Two strictly correlated electrons in a super-Gaussian cloud with a dome-shaped core

In continuous three-dimensional space, two electrons have a density ρ that is the sum of a part ∝ (1 − r²/4) for r < 2, holding 1.5, and a part ∝ exp(−r³/8), holding 0.5. Pairs at distance d repel with w = 1/d. V is the least mean repulsion of any plan, a joint distribution of the two positions with density ρ.

Bounds on the repulsion are rounded outwards (lower ones down, upper ones up). Gaps come from the printed numbers.

The distance is at most r₁ + r₂, with equality on opposite sides of the centre. Its mean is therefore at most ∫rρ ≈ 1.5·1.25 + 0.5·1.786 = 2.768, and as w is falling and convex, V ≥ w(∫rρ) ≥ 0.361. Placing the second electron at −r₁ gives V ≤ ∫ρ/(4r) ≤ 0.437. Convexity also makes it best to match small radii with large ones, since swapping partners brings two distances closer together whenever one pair has both larger radii. With N(r) the mean number within r, the optimal plan has N(r₁) = t and N(r₂) = 2 − t, for t uniform in (0, 1). The two radii meet at r = 1.37.

To bound its energy, cut t into K equal slices. Since w is convex, a pair's mean repulsion in a slice is at least w at its mean distance (Jensen), and at most the chord of w there, drawn across all distances that the positions' ranges allow (w at the least, if they are unbounded). For K = 5, with the chords from unrounded radii:
t | inner radius | outer radius | mean distance | repulsion ≥ | ≤
0 to 0.2 | 0 to 0.741 | 1.96 to ∞ | 0.551 + 2.43 | 0.335 | 0.511
0.2 to 0.4 | 0.741 to 0.951 | 1.75 to 1.96 | 0.853 + 1.84 | 0.371 | 0.374
0.4 to 0.6 | 0.951 to 1.11 | 1.61 to 1.75 | 1.0330 + 1.6774 | 0.368 | 0.371
0.6 to 0.8 | 1.11 to 1.24 | 1.49 to 1.61 | 1.18 + 1.55 | 0.366 | 0.368
0.8 to 1 | 1.24 to 1.37 | 1.37 to 1.49 | 1.307 + 1.428 | 0.365 | 0.367

Averaging over the slices, with the last upper bound standing for V in gap/V:
K | V ≥ | V ≤ | gap/V | time
1 | 0.361 | 0.732 | 102% | <0.01 s
2 | 0.361 | 0.485 | 34% | <0.01 s
5 | 0.3610 | 0.3982 | 10% | <0.01 s
20 | 0.3620 | 0.3661 | 1.1% | 0.03 s
100 | 0.36213 | 0.36254 | 0.11% | 0.1 s
500 | 0.362138 | 0.362186 | 0.013% | 0.6 s

The dual certificate is the Kantorovich potential u, with u′(r) = w′(r + f), where f is the partner's radius, and u(∞) = 0. Then u(r₁) + u(r₂) − w(d) is greatest on the plan, where it equals 0.676, so V = ∫ρu − 0.676. Uncertified values:
r | N(r) | f | w(r + f) | u(r) | u(f)
0.27 | 0.010 | 3.14 | 0.293 | 0.658 | 0.312
0.46 | 0.050 | 2.64 | 0.323 | 0.640 | 0.359
0.67 | 0.150 | 2.13 | 0.357 | 0.616 | 0.418
0.86 | 0.303 | 1.83 | 0.372 | 0.590 | 0.458
0.99 | 0.445 | 1.71 | 0.370 | 0.572 | 0.474
1.1 | 0.587 | 1.62 | 0.368 | 0.557 | 0.487
1.2 | 0.732 | 1.53 | 0.366 | 0.543 | 0.499
1.3 | 0.889 | 1.43 | 0.366 | 0.530 | 0.512
1.4 | 1.053 | 1.3356 | 0.366 | 0.517 | 0.525
1.5 | 1.220 | 1.23 | 0.366 | 0.503 | 0.539
1.7 | 1.534 | 1.01 | 0.369 | 0.476 | 0.570
2.1 | 1.843 | 0.681 | 0.360 | 0.422 | 0.614